When does a Dirac level dive? Critical couplings of the softened Coulomb field tanh(3r)/r

In the continuum in three dimensions (ħ = c = 1, unit mass), the radial Dirac equations are G′ + κG/r = (1 + E − V)F and F′ − κF/r = (1 − E + V)G. Here V = −ζf, with f = tanh(3r)/r. For κ = −1, 1 and −2, bound the ζ at which the lowest level reaches the lower continuum, E = −1. Errors are relative to that ζ.

Bounds are rounded outwards (lower ones down, upper ones up). Errors come from the printed numbers.

At E = −1, eliminating F leaves the form ∫[(G′ + κG/r)²/(ζf) + (2 − ζf)G²] dr, which is positive until the level dives. Completing the square with any y(r) gives ζ ≥ inf L, where L = (2 + y′ − 2κy/r)/((1 + y²)f). Setting the form to zero for a trial G, with averages in G², gives ζ ≤ (1 + √(1 + PK))/P, with P = ⟨f⟩ and K = ⟨(G′/G + κ/r)²/f⟩. From a simple start, and with coefficients from convex optimization, each step adds the term that does best and can be rounded and proved in interval arithmetic, with near ties going to the shorter formula. A few of the others, picked by rank, are compared with it, using unrounded and uncertified optima. The tables give L at a few radii, the lower bound's error, and the time to round and prove it. Errors are measured from the middle of a validated node count's interval.

Take κ = −1.
1. With y = 0.7, L = (2 + 1.4/r)/(1.49f) ≥ 1.76, tightest at r ≈ 0.44.
2. Adding r/√(1 + r²) removes 97% of the error. That gain would be 98% as large with e^(−r) and 64% with √r. With y = 0.006 + 1.493r/√(1 + r²), y′ + 2y/r = 0.012/r + 1.493(3 + 2r²)/(1 + r²)^(3/2) and L ≥ 2.186, tightest at r ≈ 0.22 and 0.74.
3. Adding ln(1 + r) removes 57% of the error. That gain would be 90% as large with 1/(2 + r) and 4.7% with 1/(0.5 + r). The constant drops out. With y = r/√(1 + r²) + 0.576 ln(1 + r), y′ + 2y/r = (3 + 2r²)/(1 + r²)^(3/2) + 0.576(2 ln(1 + r)/r + 1/(1 + r)) and L ≥ 2.1934, tightest at r ≈ 0.29 and 0.98.
A node count gives 2.19890 < ζ < 2.19891.
step | L(0.09) | L(0.26) | L(0.49) | L(0.89) | L(2) | error | time
1 | 4.02 | 1.97 | 1.78 | 2.15 | 3.62 | 20% | 10 ms
2 | 2.204 | 2.187 | 2.190 | 2.189 | 2.483 | 0.59% | 70 ms
3 | 2.2142 | 2.1940 | 2.1977 | 2.1940 | 2.2859 | 0.25% | 90 ms
G = r e^(−2.4r) has P ≈ 1.71096 and K = ⟨2.4²/f⟩ ≈ 3.95510, so ζ ≤ 2.214 (0.69%).

Take κ = 1.
1. With y = −0.7, L = (2 + 1.4/r)/(1.49f) ≥ 1.76, tightest at r ≈ 0.44.
2. Adding 1/√r removes 95% of the error. That gain would be 96% as large with 1/(0.2 + r). With y = 1.4 − 1.353/√r, y′ − 2y/r = −2.8/r + 3.3825/r^(3/2) and L ≥ 2.586, tightest at r ≈ 0.31 and 0.92.
3. Adding r/(0.2 + r) removes 82% of the error. That gain would be 73% as large with r/(0.04 + r²). With y = 8 − 3.075/√r − 5.848r/(0.2 + r), y′ − 2y/r = −16/r + 7.6875/r^(3/2) + 29.24(1 + 10r)/(1 + 5r)² and L ≥ 2.6234, tightest at r ≈ 0.15, 0.36 and 0.81.
A node count gives 2.63147 < ζ < 2.63148.
step | L(0.09) | L(0.25) | L(0.48) | L(0.87) | L(2) | error | time
1 | 4.02 | 2.01 | 1.77 | 2.13 | 3.62 | 33% | 10 ms
2 | 3.076 | 2.598 | 2.607 | 2.588 | 3.002 | 1.7% | 80 ms
3 | 2.6373 | 2.6244 | 2.6244 | 2.6242 | 2.847 | 0.31% | 0.1 s
G = r² e^(−3.3r) has P ≈ 1.44164 and K = ⟨(3/r − 3.3)²/f⟩ ≈ 4.81507, so ζ ≤ 2.649 (0.67%). G = r^(7/2) e^(−9.2√r) has P ≈ 1.40872 and K = ⟨(4.5/r − 4.6/√r)²/f⟩ ≈ 4.51265, so ζ ≤ 2.6353 (0.15%).

Take κ = −2.
1. With y = 0.8, L = (2 + 3.2/r)/(1.64f) ≥ 2.82, tightest at r ≈ 0.54.
2. Adding r/√(1 + r²) removes 97% of the error. That gain would be 99.7% as large with e^(−r). With y = 0.01 + 1.478r/√(1 + r²), y′ + 4y/r = 0.04/r + 1.478(5 + 4r²)/(1 + r²)^(3/2) and L ≥ 3.203, tightest at r ≈ 0.28 and 0.86.
3. Adding e^(−r) removes 45% of the error. That gain would be 94% as large with r/(2 + r). With y = 0.9 + 0.716r/√(1 + r²) − 0.899e^(−r), y′ + 4y/r = 3.6/r + 0.716(5 + 4r²)/(1 + r²)^(3/2) + 0.899(r − 4)e^(−r)/r and L ≥ 3.2084, tightest at r ≈ 0.42 and 1.0.
A node count gives 3.21489 < ζ < 3.21490.
step | L(0.2) | L(0.36) | L(0.6) | L(0.98) | L(2) | error | time
1 | 4.09 | 3.01 | 2.83 | 3.16 | 4.39 | 12% | 10 ms
2 | 3.209 | 3.206 | 3.208 | 3.206 | 3.458 | 0.37% | 60 ms
3 | 3.2374 | 3.2094 | 3.2115 | 3.2086 | 3.335 | 0.20% | 0.2 s
G = r² e^(−3.7r) has P ≈ 1.56527 and K = ⟨3.7²/f⟩ ≈ 9.84822, so ζ ≤ 3.228 (0.41%). G = r⁴ e^(−11√r) has P ≈ 1.52895 and K = ⟨(2/r − 5.5/√r)²/f⟩ ≈ 9.40120, so ζ ≤ 3.2186 (0.12%).

The local and trial bounds alone prove that κ = −1 dives before κ = 1, and prove that κ = 1 dives before κ = −2.